Anisotropic two-photon Rabi model with a Stark term: third level of a sector

A doublet (σz = ±1, σ₊ = σ₋† = |↑⟩⟨↓|) couples to an untruncated oscillator a. In units of a's quantum,
H = a†a + 2.5σz − 0.5σz a†a + 0.1(a²σ₊ + a†²σ₋) + 0.6(a†²σ₊ + a²σ₋).
Enclose the third-lowest eigenvalue E among the states that H connects to |0,↓⟩ (no quanta).

Bounds are rounded outwards (lower ones down, upper ones up). Gaps come from the printed numbers.

a²σ₊ annihilates |0,↓⟩, and a†²σ₊ and a†²σ₋ alternately generate |0,↓⟩, |2,↑⟩, |4,↓⟩, |6,↑⟩, |8,↓⟩, …. In this chain d(n) = ⟨n|H|n⟩ and β(n) = ⟨n−1|H|n⟩², counting sites from 0.
|4j,↓⟩: d(2j) = 4j − 2.5 + 0.5(4j) = 6j − 2.5, β(2j) = 0.01(4j)(4j−1).
|4j+2,↑⟩: d(2j+1) = (4j+2) + 2.5 − 0.5(4j+2) = 2j + 3.5, β(2j+1) = 0.36(4j+2)(4j+1).
Thus d = −2.5, 3.5, 3.5, 5.5, 9.5, 7.5, 15.5, 9.5, … and β = 0, 0.72, 0.12, 10.8, 0.56, 32.4, 1.32, 65.52, ….

For any weight q > 0, a link can lower the energy by at most qψ(n)² + (β/q)ψ(n−1)², by a completed square. So H ≥ diag R, with R(n) = d(n) − q(n) − β(n+1)/q(n+1) and q(0) = 0. For the tail, q(2j) = 0.2(4j) and q(2j+1) = 0.4(4j+2) give
R(2j) = 6j − 2.5 − 0.2(4j) − 0.9(4j+1) = 1.6j − 3.4,
R(2j+1) = 2j + 3.5 − 0.4(4j+2) − 0.05(4j+3) = 0.2j + 2.55.
Beyond site 12, R(n) ≥ R(13) = 3.75 ≥ x = 2.492, so there the pivots of H − x, eliminated inwards by p(n) = d(n) − x − β(n+1)/p(n+1), are at least q(n). From q(13) = 10.4, rounding down:
p(12): 31.008 − 234/10.4 → 8.508
p(11): 11.008 − 5.52/8.508 → 10.359
p(10): 25.008 − 166.32/10.359 → 8.952
p(9): 9.008 − 3.8/8.952 → 8.583
p(8): 19.008 − 110.16/8.583 → 6.173
p(7): 7.008 − 2.4/6.173 → 6.619
p(6): 13.008 − 65.52/6.619 → 3.109
p(5): 5.008 − 1.32/3.109 → 4.583
p(4): 7.008 − 32.4/4.583 → −0.062
p(3): 3.008 + 0.56/0.062 → 12.04
p(2): 1.008 − 10.8/12.04 → 0.11
p(1): 1.008 − 0.12/0.11 → −0.083
p(0): −4.992 + 0.72/0.083 → 3.682
With two negative pivots, Sylvester's law of inertia allows at most two levels below x, so E ≥ 2.492.

Cutting the chain after site 12 can only raise each level (Ritz). At x = 2.494, rounding up:
p(12): 31.006 → 31.006
p(11): 11.006 − 5.52/31.006 → 10.828
p(10): 25.006 − 166.32/10.828 → 9.646
p(9): 9.006 − 3.8/9.646 → 8.613
p(8): 19.006 − 110.16/8.613 → 6.217
p(7): 7.006 − 2.4/6.217 → 6.62
p(6): 13.006 − 65.52/6.62 → 3.109
p(5): 5.006 − 1.32/3.109 → 4.582
p(4): 7.006 − 32.4/4.582 → −0.065
p(3): 3.006 + 0.56/0.065 → 11.622
p(2): 1.006 − 10.8/11.622 → 0.077
p(1): 1.006 − 0.12/0.077 → −0.552
p(0): −4.994 + 0.72/0.552 → −3.689
Three are negative, so E < 2.494.

Likewise, with more digits and enough sites to converge, for levels 1 to 4:
level | uncoupled | lower | upper
1 | −2.5 | −2.6182 | −2.6181
2 | 3.5 | 0.9776 | 0.9777
3 | 3.5 | 2.4926 | 2.4927
4 | 5.5 | 3.5535 | 3.5536
Levels 3 and 4 stay at least 1.06 apart.

Levels 2 to 4 have the mean spacing D ≈ 1.29. Each row is a separate certificate, whose pivots keep more digits than the worked ones.
last site kept | lower (pivots) | upper (chain cut there) | gap/D | time
2 | −0.20 (tail) | 3.91 | 3.2 | 3 ms
4 | 1.40 (tail) | 3.64 | 1.7 | 3 ms
7 | 2.449 | 2.526 | 0.060 | 4 ms
10 | 2.4905 | 2.4949 | 0.0034 | 3 ms
14 | 2.492685 | 2.492701 | 1.2e-5 | 4 ms
18 | 2.492692053 | 2.492692091 | 2.9e-8 | 4 ms
(tail): set by the least R further out.

The uncertified eigenvector's largest weights are 48% on |10,↑⟩, 31% on |8,↓⟩ and 10% on |14,↑⟩, with ⟨a†a⟩ ≈ 9.82 and ⟨σz⟩ ≈ 0.180.